Is the CCSD density matrix that of any state? ClCC⁻ with C1–C2 at 1.8 Å, (10e, 9o)

The model geometry is linear, with these bond lengths in Å: C1–C2 1.25; C2–Cl 1.70. From there C1–C2 is set to 1.8 Å, the pieces moving rigidly. H is the Coulomb Hamiltonian of 10 electrons in the 9 natural orbitals of a ¹A₁ CASSCF/cc-pVDZ solution, with 10 inner orbitals (6 a₁, 2 b₁, 2 b₂) kept full. This finite model is defined by its integrals in double precision, and its lower bounds say nothing about the continuum.

Orbitals (C2v labels; main atomic weights):
1 (a₁): σ(C1–C2, C2–Cl); C1 2s 68%, C2 2s 15%
2 (a₁): σ(C1–C2, C2–Cl); Cl 3p 47%, C2 2p 26%
3 (a₁): σ(C1–C2); C2 2s 43%, C1 2p 37%
4 (b₁), 5 (b₂): π(C1–C2); C2 2p 52%, C1 2p 46%
6 (b₁), 7 (b₂): π*(C1–C2); C1 2p 53%, C2 2p 44%
8 (a₁): σ*(C1–C2); C1 2p 55%, C2 2s 30%
9 (a₁): σ*(C1–C2, C2–Cl); C2 2p 55%, Cl 3p 22%

The determinant Φ with occupations |222220000⟩ lies at −534.8890 hartree. E is H's lowest singlet eigenvalue, in millihartree (mEh) from there, and −E will be called the correlation energy. Which positivity conditions do the CCSD moments break, and does that take the CCSD energy below E?

Energy bounds are rounded outwards (lower ones down, upper ones up), and the Hartree–Fock, MP2, CCSD and CCSD(T) energies towards E. The bounds' gaps, and the percentages that follow, come from the printed numbers.

⟨H⟩ is linear in the one- and two-electron density matrices (the moments), so its minimum under conditions that every state obeys is a lower bound, here certified in interval arithmetic. The minimizing moments are called the optimum. With annihilators a, occupations n = a†a and their total N, ⟨B†B⟩ ≥ 0 for any linear combination B of monomials aa (D), a†a† (Q) or a†a (G). For aaa (T1) or a†aa (T2), the three-electron terms cancel in ⟨B†B + BB†⟩ ≥ 0. The moments are spin-invariant, and obey the sum rules ⟨X(N − 10)⟩ = ⟨XS_z⟩ = 0 for X = 1 or a†a.

Full CI (1,436 ¹A₁ functions) gives a state Ψ with the leading weights |222220000⟩ 0.756, |222022000⟩ 0.051, |222200200⟩ 0.051, |222111100⟩ 0.046, |221121010⟩ 0.018, |221210110⟩ 0.018. Ψ proves E ≤ −226.24 and is numerically exact, so a lower bound's gap to that is its own slack. MP2, CCSD (iterated from the CISD amplitudes) and CCSD(T) are floating-point values for the same H, on the restricted Hartree–Fock solution that Φ relaxes to. Its HOMO–LUMO gap is 0.43 hartree. In mEh from Φ, it lies at −3.34, MP2 at −188.57, CCSD at −216.74 and CCSD(T) at −227.80.

The CCSD moments are symmetrized matrix elements between its left (Λ) and right states. They obey the sum rules and give its energy, but since the two states differ, squares need not be positive. Like the optima, they are uncertified. In this selection, n with no arrow counts both spins, and S is an orbital's spin.
rounded mean of | Ψ | CCSD | DQG+T1+T2 | DQG
n₁ | 1.986 | 1.989 | 1.985 | 1.969
n₂ | 1.975 | 1.977 | 1.974 | 1.961
n₃ | 1.922 | 1.933 | 1.916 | 1.905
n₄ | 1.785 | 1.787 | 1.775 | 1.785
n₅ | 1.785 | 1.800 | 1.775 | 1.785
n₆ | 0.220 | 0.215 | 0.230 | 0.227
n₇ | 0.220 | 0.204 | 0.230 | 0.227
n₈ | 0.084 | 0.073 | 0.090 | 0.104
n₉ | 0.023 | 0.021 | 0.025 | 0.037
a†₆↑a†₆↓a₄↓a₄↑ | −0.236 | −0.241 | −0.237 | −0.226
a†₈↑a†₈↓a₃↓a₃↑ | −0.087 | −0.081 | −0.087 | −0.076
a†₉↑a†₉↓a₂↓a₂↑ | −0.052 | −0.053 | −0.053 | −0.060
S₄·S₅ | −0.034 | −0.044 | −0.039 | −0.042
S₃·S₈ | −0.016 | −0.013 | −0.017 | −0.024

An eigenvalue is the least value of a condition's mean square over B with coefficients of norm 1. For the CCSD moments:
condition | eigenvalue | its operator B
D | −0.0058 | 0.74 a₆↓a₆↑ − 0.61 a₇↓a₇↑ + 0.20 a₄↓a₄↑ − 0.15 a₅↓a₅↑ + …
Q | −0.0061 | 0.73 a†₄↑a†₄↓ − 0.61 a†₅↑a†₅↓ + 0.20 a†₆↑a†₆↓ − 0.16 a†₇↑a†₇↓ + …
G | −0.0092 | 0.49 a†₄↑a₆↑ + 0.49 a†₄↓a₆↓ + 0.47 a†₅↑a₇↑ + 0.47 a†₅↓a₇↓ + …
T1 | −0.0043 | 0.62 a₆↓a₆↑a₁↑ − 0.58 a₇↓a₇↑a₁↑ + 0.27 a₇↓a₇↑a₂↑ − 0.26 a₆↓a₆↑a₂↑ + 0.17 a₄↓a₄↑a₁↑ + …
T2 | −0.014 | 0.44 n₇↑a₅↑ + 0.37 n₇↓a₅↑ − 0.29 a†₅↓a₇↓a₇↑ − 0.23 a†₆↓a₇↓a₄↑ + 0.21 a†₅↓a₇↓a₅↑ + …

CCSD violates D, for example on orbitals 4 [π(C1–C2)] and 6 [π*(C1–C2)]. Take B₁ = a₄↓a₄↑ and B₂ = a₆↓a₆↑.
rounded mean of | Ψ | CCSD
B₁†B₁ = n₄↑n₄↓ | 0.8549 | 0.8525
B₂†B₂ = n₆↑n₆↓ | 0.0727 | 0.0665
B₁†B₂ = a†₄↑a†₄↓a₆↓a₆↑ | −0.2362 | −0.2413
In the last column the cross term's size exceeds the Cauchy–Schwarz limit √(0.8525×0.0665) = 0.2381. For B = 2B₁ + 7B₂, ⟨B†B⟩ = 4×0.8525 + 49×0.0665 − 28×0.2413 = −0.0879, against 0.3683 in Ψ.

CCSD violates Q, for example on orbitals 4 [π(C1–C2)] and 6 [π*(C1–C2)]. Take B₁ = a†₆↑a†₆↓ and B₂ = a†₄↑a†₄↓.
rounded mean of | Ψ | CCSD
B₁†B₁ = (1−n₆↑)(1−n₆↓) = 1 − n₆↑ − n₆↓ + n₆↑n₆↓ | 0.8523 | 0.8511
B₂†B₂ = (1−n₄↑)(1−n₄↓) = 1 − n₄↑ − n₄↓ + n₄↑n₄↓ | 0.0701 | 0.0651
B₁†B₂ = a₆↓a₆↑a†₄↑a†₄↓ = a†₄↑a†₄↓a₆↓a₆↑ | −0.2362 | −0.2413
In the last column the cross term's size exceeds the Cauchy–Schwarz limit √(0.8511×0.0651) = 0.2354. For B = B₁ + 4B₂, ⟨B†B⟩ = 0.8511 + 16×0.0651 − 8×0.2413 = −0.0377, against 0.0843 in Ψ.

CCSD violates G, for example on orbitals 4, 5 [π(C1–C2)] and 6, 7 [π*(C1–C2)]. Take B₁ = a†₆↓a₅↓ and B₂ = a†₄↑a₇↑.
rounded mean of | Ψ | CCSD
B₁†B₁ = n₅↓(1−n₆↓) = n₅↓ − n₅↓n₆↓ | 0.808 | 0.806
B₂†B₂ = (1−n₄↑)n₇↑ = n₇↑ − n₄↑n₇↑ | 0.026 | 0.014
B₁†B₂ = a†₅↓a₆↓a†₄↑a₇↑ = −a†₄↑a†₅↓a₇↑a₆↓ | 0.099 | 0.117
In the last column the cross term's size exceeds the Cauchy–Schwarz limit √(0.806×0.014) = 0.106. For B = B₁ − 6B₂, ⟨B†B⟩ = 0.806 + 36×0.014 − 12×0.117 = −0.094, against 0.556 in Ψ.

CCSD violates T1, for example on orbitals 1 [σ(C1–C2, C2–Cl)], 4, 5 [π(C1–C2)] and 6, 7 [π*(C1–C2)]. Take B₁ = a₅↓a₅↑a₁↑, B₂ = a₄↓a₄↑a₁↑, B₃ = a₆↓a₆↑a₁↑ and B₄ = a₇↓a₇↑a₁↑ (braces are anticommutators).
rounded mean of | Ψ | CCSD
{B₁†, B₁} = n₁↑n₅↑n₅↓ + (1−n₁↑)(1−n₅↑)(1−n₅↓) = 1 − n₁↑ − n₅↑ − n₅↓ + n₁↑n₅↑ + n₁↑n₅↓ + n₅↑n₅↓ | 0.8501 | 0.8543
{B₂†, B₂} = n₁↑n₄↑n₄↓ + (1−n₁↑)(1−n₄↑)(1−n₄↓) | 0.8501 | 0.8477
{B₃†, B₃} = n₁↑n₆↑n₆↓ + (1−n₁↑)(1−n₆↑)(1−n₆↓) | 0.0753 | 0.0702
{B₄†, B₄} = n₁↑n₇↑n₇↓ + (1−n₁↑)(1−n₇↑)(1−n₇↓) | 0.0753 | 0.0651
{B₁†, B₂} = [n₁↑ + (1−n₁↑)]a†₅↑a†₅↓a₄↓a₄↑ = a†₅↑a†₅↓a₄↓a₄↑ | 0.0084 | 0.0105
{B₁†, B₃} = [n₁↑ + (1−n₁↑)]a†₅↑a†₅↓a₆↓a₆↑ = a†₅↑a†₅↓a₆↓a₆↑ | −0.0162 | −0.0167
{B₁†, B₄} = [n₁↑ + (1−n₁↑)]a†₅↑a†₅↓a₇↓a₇↑ = a†₅↑a†₅↓a₇↓a₇↑ | −0.2362 | −0.2314
{B₂†, B₃} = [n₁↑ + (1−n₁↑)]a†₄↑a†₄↓a₆↓a₆↑ = a†₄↑a†₄↓a₆↓a₆↑ | −0.2362 | −0.2413
{B₂†, B₄} = [n₁↑ + (1−n₁↑)]a†₄↑a†₄↓a₇↓a₇↑ = a†₄↑a†₄↓a₇↓a₇↑ | −0.0162 | −0.0156
{B₃†, B₄} = [n₁↑ + (1−n₁↑)]a†₆↑a†₆↓a₇↓a₇↑ = a†₆↑a†₆↓a₇↓a₇↑ | 0.0104 | 0.0122
For B = B₁ − B₂ − 4B₃ + 4B₄, the last column gives ⟨B†B + BB†⟩ = 0.8543 + 0.8477 + 16×0.0702 + 16×0.0651 − 2×0.0105 + 8×0.0167 − 8×0.2314 − 8×0.2413 + 8×0.0156 − 32×0.0122 = −0.0678, against 0.2402 in Ψ.

CCSD violates T2, for example on orbitals 1 [σ(C1–C2, C2–Cl)], 4, 5 [π(C1–C2)] and 6, 7 [π*(C1–C2)]. Take B₁ = a†₆↑a₅↑a₁↑, B₂ = a†₆↓a₅↓a₁↑, B₃ = a†₄↑a₇↑a₁↑ and B₄ = a†₄↓a₇↓a₁↑.
rounded mean of | Ψ | CCSD
{B₁†, B₁} = n₁↑n₅↑(1−n₆↑) + (1−n₁↑)(1−n₅↑)n₆↑ = n₆↑ + n₁↑n₅↑ − n₁↑n₆↑ − n₅↑n₆↑ | 0.8046 | 0.8017
{B₂†, B₂} = n₁↑n₅↓(1−n₆↓) + (1−n₁↑)(1−n₅↓)n₆↓ | 0.8047 | 0.8015
{B₃†, B₃} = n₁↑(1−n₄↑)n₇↑ + (1−n₁↑)n₄↑(1−n₇↑) | 0.0299 | 0.0180
{B₄†, B₄} = n₁↑(1−n₄↓)n₇↓ + (1−n₁↑)n₄↓(1−n₇↓) | 0.0297 | 0.0179
{B₁†, B₂} = −[n₁↑ + (1−n₁↑)]a†₅↑a†₆↓a₆↑a₅↓ = −a†₅↑a†₆↓a₆↑a₅↓ | −0.0036 | 0.0003
{B₁†, B₃} = −[n₁↑ + (1−n₁↑)]a†₄↑a†₅↑a₇↑a₆↑ = −a†₄↑a†₅↑a₇↑a₆↑ | −0.0229 | 0.0086
{B₁†, B₄} = −[n₁↑ + (1−n₁↑)]a†₄↓a†₅↑a₇↓a₆↑ = −a†₄↓a†₅↑a₇↓a₆↑ | 0.0985 | 0.1168
{B₂†, B₃} = −[n₁↑ + (1−n₁↑)]a†₄↑a†₅↓a₇↑a₆↓ = −a†₄↑a†₅↓a₇↑a₆↓ | 0.0985 | 0.1168
{B₂†, B₄} = −[n₁↑ + (1−n₁↑)]a†₄↓a†₅↓a₇↓a₆↓ = −a†₄↓a†₅↓a₇↓a₆↓ | −0.0229 | 0.0086
{B₃†, B₄} = −[n₁↑ + (1−n₁↑)]a†₄↓a†₇↑a₇↓a₄↑ = −a†₄↓a†₇↑a₇↓a₄↑ | −0.0036 | 0.0003
For B = B₁ + B₂ − 6B₃ − 6B₄, the last column gives ⟨B†B + BB†⟩ = 0.8017 + 0.8015 + 36×0.0180 + 36×0.0179 + 2×0.0003 − 12×0.0086 − 12×0.1168 − 12×0.1168 − 12×0.0086 + 72×0.0003 = −0.0918, against 1.6741 in Ψ.

The lower bounds L are:
conditions | L | gap over −E | seconds
DQ | −2339.95 | 934% | 0.3
DQG | −260.00 | 15% | 0.5
DQG+T1 | −246.46 | 8.9% | 0.8
DQG+T1+T2 | −230.54 | 1.9% | 8.5
Each comes with an identity ⟨H⟩ − L = a sum of squares, which holds for any moments that obey the sum rules. Split by condition, the certificates found give, in mEh:
certificate | moments | D | Q | G | T1 | T2 | rounding | ⟨H⟩ − L
DQ | Ψ | 148.03 | 1965.66 | – | – | – | 0.02 | 2113.71
DQ | CCSD | 149.07 | 1974.15 | – | – | – | −0.01 | 2123.21
DQG | Ψ | 1.02 | 9.00 | 23.73 | – | – | 0.01 | 33.76
DQG | CCSD | 0.96 | 8.67 | 33.62 | – | – | 0.01 | 43.26
DQG+T1 | Ψ | 0.09 | 2.40 | 8.79 | 8.93 | – | 0.01 | 20.22
DQG+T1 | CCSD | 0.09 | 2.77 | 20.26 | 6.60 | – | 0.00 | 29.72
DQG+T1+T2 | Ψ | 0.01 | 0.11 | 1.00 | 0.00 | 3.16 | 0.02 | 4.30
DQG+T1+T2 | CCSD | 0.01 | 0.40 | 5.03 | 0.00 | 8.36 | 0.00 | 13.80

CCSD is at least 9.50 mEh above E (about 4.2% of −E), although no state has its moments. CCSD(T) lies within the last pair of printed bounds, which do not say on which side of E it is. MP2 is at least 37.67 mEh above E (about 17% of −E).